Is Seidl's plan optimal for five particles with a Gaussian repulsion?

On a continuous line, the unit cells from x = 0 to 11 have constant densities ρ = A 0.95, B 0.95, C 0.85, D 0.65, E 0.45, F 0.35, G 0.25, H 0.2, J 0.15, K 0.1, L 0.1. Pairs at distance d repel with w = exp(−d²/25). V is the least mean repulsion of any plan, a joint distribution of the 5 positions with density ρ.

Bounds on V are rounded outwards (lower ones down, upper ones up), and percentages come from the printed numbers. Numbers after “at least” are rounded down, and those after “within” up, as is the constant κ.

With ∫xρ = 16.65 and ∫x²ρ ≈ 88.467, the mean d² of a pair is at most (1/2)(88.467 − 277.223/5) ≈ 16.51, which would need a fixed centre of mass. As w is falling and convex in d², V ≥ 5.166.

The running totals of ρ are 0.95, 1.9, 2.75, 3.4, 3.85, 4.2, 4.45, 4.65, 4.8, 4.9, 5. Seidl's plan puts particles where they reach t, t + 1, t + 2, t + 3 and t + 4, for t uniform in (0, 1), moving linearly through
t | positions | repulsion, at the unrounded positions
0 | 0, 1.05, 2.12, 3.38, 5.43 | 7.386
0.2 | 0.21, 1.26, 2.35, 3.69, 6 | 7.144
0.4 | 0.42, 1.47, 2.59, 4, 6.8 | 6.775
0.45 | 0.47, 1.53, 2.65, 4.11, 7 | 6.676
0.65 | 0.68, 1.74, 2.88, 4.56, 8 | 6.199
0.75 | 0.79, 1.84, 3, 4.78, 8.67 | 5.908
0.8 | 0.84, 1.89, 3.08, 4.89, 9 | 5.773
0.85 | 0.89, 1.95, 3.15, 5, 9.5 | 5.585
0.9 | 0.95, 2, 3.23, 5.14, 10 | 5.406
0.95 | 1, 2.06, 3.31, 5.29, 10.5 | 5.246
1 | 1.05, 2.12, 3.38, 5.43, 11 | 5.103
Integrating over t gives V ≤ 6.4480. The plan would be optimal if w were convex in d, but w is concave below d ≈ 3.54. The tangent at d = 5.61 stays under w down to 0, and using it on that stretch makes w convex and gives V ≥ 5.8111. The two differ because neighbours come within 1.06.

A plan on cell centres becomes a continuous one, with the same distances, when all particles slide together across their cells. This one gives V ≤ 6.437:
probability | cells | d | repulsion, rounded
0.05 | AACEF | 0, 2, 4, 5, 2, 4, 5, 2, 3, 1 | 7.005
0.15 | ABBFF | 1, 1, 5, 5, 0, 4, 4, 4, 4, 0 | 6.767
0.25 | ABCEG | 1, 2, 4, 6, 1, 3, 5, 2, 4, 2 | 6.835
0.1 | ABDDH | 1, 3, 3, 7, 2, 2, 6, 0, 4, 4 | 6.493
0.15 | ACCDJ | 2, 2, 3, 8, 0, 1, 6, 1, 6, 5 | 6.243
0.05 | ACCEL | 2, 2, 4, 10, 0, 2, 8, 2, 8, 6 | 5.346
0.1 | ACDDK | 2, 3, 3, 9, 1, 1, 7, 0, 6, 6 | 5.823
0.05 | ACDDL | 2, 3, 3, 10, 1, 1, 8, 0, 7, 7 | 5.546
0.1 | BBBEH | 0, 0, 3, 6, 0, 3, 6, 3, 6, 3 | 6.501

For a lower bound, take any plan and round each coordinate up or down at random, independently and without bias, to a mesh of spacing h. That adds a variance of h²/6 on average, so if w″ ≤ κ the repulsion rises by at most κh²/6 for each pair, or 5κh²/3 in all. Here w″ peaks at d² = 37.5, and κ = 0.0358 suffices. Whatever the plan, each cell's weight goes equally to its ends, giving node occupations m. So for any potential u on the nodes, the rounded plan costs at least the mesh bound, Σmu + min(repulsion − Σu), minimized over all their configurations. For h = 1, with an optimal u rounded:
x = 0, 1, 2, 3, 4, 5, 6, 7, 8, 9, 10, 11: m = 0.475, 0.95, 0.9, 0.75, 0.55, 0.4, 0.3, 0.225, 0.175, 0.125, 0.1, 0.05; u = 2.175, 2.645, 2.938, 3.009, 2.866, 2.546, 2.039, 1.509, 0.987, 0.556, 0.236, 0
Rounded down, Σmu is 12.2585 and the minimum is −5.9162, with particles at 0, 2, 2, 5 and 6.

Finer meshes, with upper bounds from sliding plans across cells of side h (the best of which stands for V in gap/V), give
h | nodes | mesh bound | 5κh²/3, rounded up | V ≥ | V ≤ | gap/V | time
1 | 12 | 6.342 | 0.060 | 6.282 | 6.437 | 2.4% | 0.04 s
1/2 | 23 | 6.384 | 0.015 | 6.369 | 6.409 | 0.62% | 0.2 s
1/4 | 45 | 6.3956 | 0.0038 | 6.3918 | 6.4016 | 0.15% | 3 s

In the finest mesh plan, particles can coincide, and the centre of mass has variance 0.15, against 0.38 in Seidl's. A particle's mean distance to its nearest neighbour, by its cell, is (uncertified)
cell | A | B | C | D | E | F | G | H | J | K | L
Seidl's plan | 1.05 | 1.05 | 1.11 | 1.29 | 1.64 | 2.08 | 2.61 | 3.17 | 3.78 | 4.49 | 5.21
mesh plan | 1.26 | 0.34 | 0.54 | 0.25 | 1.53 | 0.50 | 1.89 | 3.56 | 5.27 | 6.00 | 6.53

The best of these bounds are 6.3918 ≤ V ≤ 6.4016, so Seidl's plan is too high by at least 0.72%. Changing the range in w = exp(−d²/s), and taking the better of the mesh h = 1/4 and the bounds from Seidl's plan:
s | V ≥ | V ≤ | Seidl's plan | which is
2.25 | 1.6853 | 1.7279 | 1.7279 | within 2.6%, but not proved optimal
9 | 4.24188 | 4.26006 | 4.27245 | too high by at least 0.29%
64 | 8.05855 | 8.06372 | 8.12270 | too high by at least 0.73%
225 | 9.3289 | 9.3309 | 9.3620 | too high by at least 0.33%